A Landau-level droplet of four spin-polarized fermions at L = 11 with Gaussian repulsion: bounds from smaller clusters

Four spin-polarized fermions in the plane are restricted to one Landau level, with orbitals of angular momentum 0, 1, 2, … and total angular momentum L = 11, which leaves 6 states. A pair of relative angular momentum m (odd) has the energy V_m = (1/2)^m, as for a Gaussian potential in the lowest level. Bound the least interaction energy E.

Bounds are rounded outwards (lower ones down, upper ones up), the certificate's constant down, and the first term of each S(x) up. Gaps come from the printed numbers.

The energy is Σ V_m n_m, where n_m ≥ 0 is the mean number of pairs with that m, so conditions on the n_m bound it from below. The m of the 6 pairs sum to 4/2 times the part of L that isn't in the centre of mass, so Σ m n_m ≤ 4·11/2 = 22, a mean m ≤ 11/3. The optimum, on the convex hull of V_m, is n₃ = 4 and n₅ = 2, with V₃ = 1/8 and V₅ = 1/32, so E ≥ 4·(1/8) + 2·(1/32) → 0.56.

The guiding-centre structure factor at wave number √x is a mean square. Averaged over directions, that says S(x) = 2 exp(x/2) + Σ n_m L_m(x) ≥ 0, with Laguerre's L_m. With the first term rounded up, that optimum has S(1) ≈ 3.3 + 4·(−0.667) + 2·(−0.467) ≈ −0.3. Imposing it at 19 points up to x = 5 gives 0.65, at n₁ ≈ 0.0753, n₃ ≈ 4.89 and n₇ ≈ 1.04 (rounded afterwards). The rounded certificate is V_m ≥ 0.5799 − 0.0799 m + 0.323 L_m(1) for m = 1, 3, …, 11, so E ≥ 6·0.5799 − 0.0799·22 − 0.323·3.3 ≥ 0.65.

Clusters give another bound. Let e_k(M) be the least energy of k particles with angular momentum M. Any k of the four have the same energy per pair as the whole, and a mean internal M ≤ 11(k − 1)/3, so the lower convex hull of e_k over all M ≤ 11 bounds that energy. Only M near the mean are listed, but the hull also takes in the others, bounded by diagonalization or by the hull for k − 1.
k = 3, mean M ≤ 22/3: for M = 3 to 11, e₃ ≥ 1.2187, 1.2187, 0.9199, 0.5332, 0.5332, 0.531, 0.2111, 0.2111, 0.2111. The one internal state at M = 6 has (9 V₁ + 30 V₃ + 9 V₅)/16. The hull rests on M = 6 and 9, so E ≥ (6/3)·[(5/9)·0.5332 + (4/9)·0.2111] ≥ 0.78.

From above, the best single configuration, in the orbitals 1, 2, 3, 5, has n₁, n₃, …, n₁₁ ≈ 2.02, 2.02, 1.42, 0.55, 0, 0 and, from all its unrounded n_m, E ≤ 1.31. Diagonalization gives 1.54, 2.55, 1.32, 0.55, 0.04, 0 and E ≤ 1.14, with one unit of L in the centre of mass.
bound | largest matrix | E ≥ | gap/1.14 | time
pairs | 1 | 0.56 | 51% | –
pairs and S(x) | 1 | 0.65 | 43% | <1 ms
k = 3 | 10 | 0.78 | 32% | 9 ms

For L = 8 to 13, the best of these methods, rerun at each L, put E in [1.37, 1.82], [1.06, 1.47], [0.92, 1.14], [0.78, 1.14], [0.63, 0.99], [0.49, 0.94].